A three-state model of the quadrupole moment Θ_xx of tetrachloroethylene, bounded by hand

Tetrachloroethylene, C₂Cl₄, has the SMILES ClC(Cl)=C(Cl)Cl, whose order numbers its heavy atoms. It is held planar, with these (y, z) in Å and their images under y → −y and z → −z: Cl1 (−1.45, 1.57), C2 (0, 0.67). Take the Coulomb Hamiltonian Ĥ of 8 electrons (72 more are frozen) in 8 orbitals: 7b₂u² 2au² 7b₃g² 3b₃u² of Hartree–Fock (RHF) in cc-pVDZ, and the span of their 4 most occupied MP2 natural virtuals. A is the quadrupole moment Θ_xx, ½Σq(3x² − r²) over all charges q, about the centre of nuclear charge (in ea₀²).

Keep only the RHF determinant Φ and the normalized parts 3b₃u² → 3b₂g² of ĤΦ and 7b₂u → 8b₂u of AΦ. In that order, rounding defines a finite model. With rows separated by semicolons, the energy above Φ's, in 0.01 Eh, is
H = [0, 8, 0; 8, 61, 0; 0, 0, 111],
and A = −1.281 + 0.1B, with
B = [0, 0, 0; 0, −45, 0; 0, 0, −2].
Enclose ⟨B⟩ in the lowest eigenvector ψ of H, whose eigenvalue is E₀. Bounds are rounded outwards.

The bounds on s² and 2sΔ, and the second proof's energy U, are rounded up before they are used. Widths and the percentage come from the printed numbers.

Without its first row and column, H has Gershgorin discs that start at 61 and 111. By interlacing, its second eigenvalue is at least β = 61. The discs of B give −45 ≤ B ≤ 0. A trial vector with mean energy U and variance σ² is within an angle of ψ whose sine s obeys s² ≤ σ²/(σ² + (β − U)²). If B has mean b and variance Δ² in it, splitting ψ along and across it gives b − 2sΔ − s²(b + 45) ≤ ⟨B⟩ ≤ b + 2sΔ + s²(0 − b).

Φ itself has U = b = 0, σ² = 8² = 64 and Δ² = 0. So s² ≤ 64/(64 + 61²) ≈ 0.0170, 2sΔ ≤ 0, and ⟨B⟩ lies in [−0.77, 0.00].

First-order perturbation theory gives (1, −8/61, 0/111), and 20 times that rounds to v = (20, −3, 0). Then v·v = 409, Hv = (−24, −23, 0) and Bv = (0, 135, 0), so U = −411/409 ≈ −1.00489, σ² = 1105/409 − U² ≈ 1.6919, b = −405/409 ≈ −0.990 and Δ² = 18225/409 − b² ≈ 43.58. So s² ≤ 1.6919/(1.6919 + 62.005²) ≈ 0.000440, 2sΔ ≤ 0.277, and ⟨B⟩ lies in [−1.29, −0.71].

Correcting each entry but the first by its residual over H_ii − U gives (20, −3 + 26/62, 0/112), and 5 times that rounds to v = (100, −13, 0). Then v·v = 10169, Hv = (−104, 7, 0) and Bv = (0, 585, 0), so U = −10491/10169 ≈ −1.03166486, σ² = 10865/10169 − U² ≈ 0.0041109, b = −7605/10169 ≈ −0.748 and Δ² = 342225/10169 − b² ≈ 33.09. So s² ≤ 0.0041109/(0.0041109 + 62.032²) ≈ 1.07×10⁻⁶, 2sΔ ≤ 0.0120, and ⟨B⟩ lies in [−0.760, −0.735].

Correcting each entry but the first by its residual over H_ii − U gives (100, −13 + 6.4/62, 0/112), and 5 times that rounds to v = (500, −64, 0). Then v·v = 254096, Hv = (−512, 96, 0) and Bv = (0, 2880, 0), so U = −262144/254096 ≈ −1.03167307, σ² = 271360/254096 − U² ≈ 0.0035935, b = −184320/254096 ≈ −0.725 and Δ² = 8294400/254096 − b² ≈ 32.12. So s² ≤ 0.0035935/(0.0035935 + 62.032²) ≈ 9.34×10⁻⁷, 2sΔ ≤ 0.0110, and ⟨B⟩ lies in [−0.737, −0.714].

A second proof needs no gap. If H + λB − L is positive, its mean in ψ gives λ⟨B⟩ ≥ L − E₀ ≥ L − U, with U = −1.03167 from the last v. Each L is just under the lowest eigenvalue of H + λB, found numerically, at the best of 12 round λ of each sign. For λ = 0.01 and L = −1.03915 that matrix is [1.03915, 8, 0; 8, 61.58915, 0; 0, 0, 112.01915]. Eliminating from the last row up, exactly but shown rounded, leaves [1.03915, 8; 8, 61.58915], and finally 1.03915 − 8²/61.58915 ≈ 6×10⁻⁶. All pivots are positive, so ⟨B⟩ ≥ (−1.03915 + 1.03167)/0.01 = −0.748.

For λ = −0.01 and L = −1.02443 that matrix is [1.02443, 8, 0; 8, 62.47443, 0; 0, 0, 112.04443]. Eliminating from the last row up, exactly but shown rounded, leaves [1.02443, 8; 8, 62.47443], and finally 1.02443 − 8²/62.47443 ≈ 1×10⁻⁵. All pivots are positive, so ⟨B⟩ ≤ (−1.02443 + 1.03167)/(−0.01) = −0.724.

The overlap of the first proof's intervals is 12 times narrower than the second's interval. Together they put ⟨B⟩ in [−0.737, −0.735], and this model's ⟨A⟩ in [−1.3547, −1.3545] ea₀². Diagonalization (uncertified) gives E₀ = −1.03173, a second eigenvalue of 62.0 against β = 61, and ⟨B⟩ = −0.736, of whose size the width is 0.27%. With all ¹Ag states of these orbitals, ⟨A⟩ would be −1.37; the bounds cover neither the truncation nor the rounding.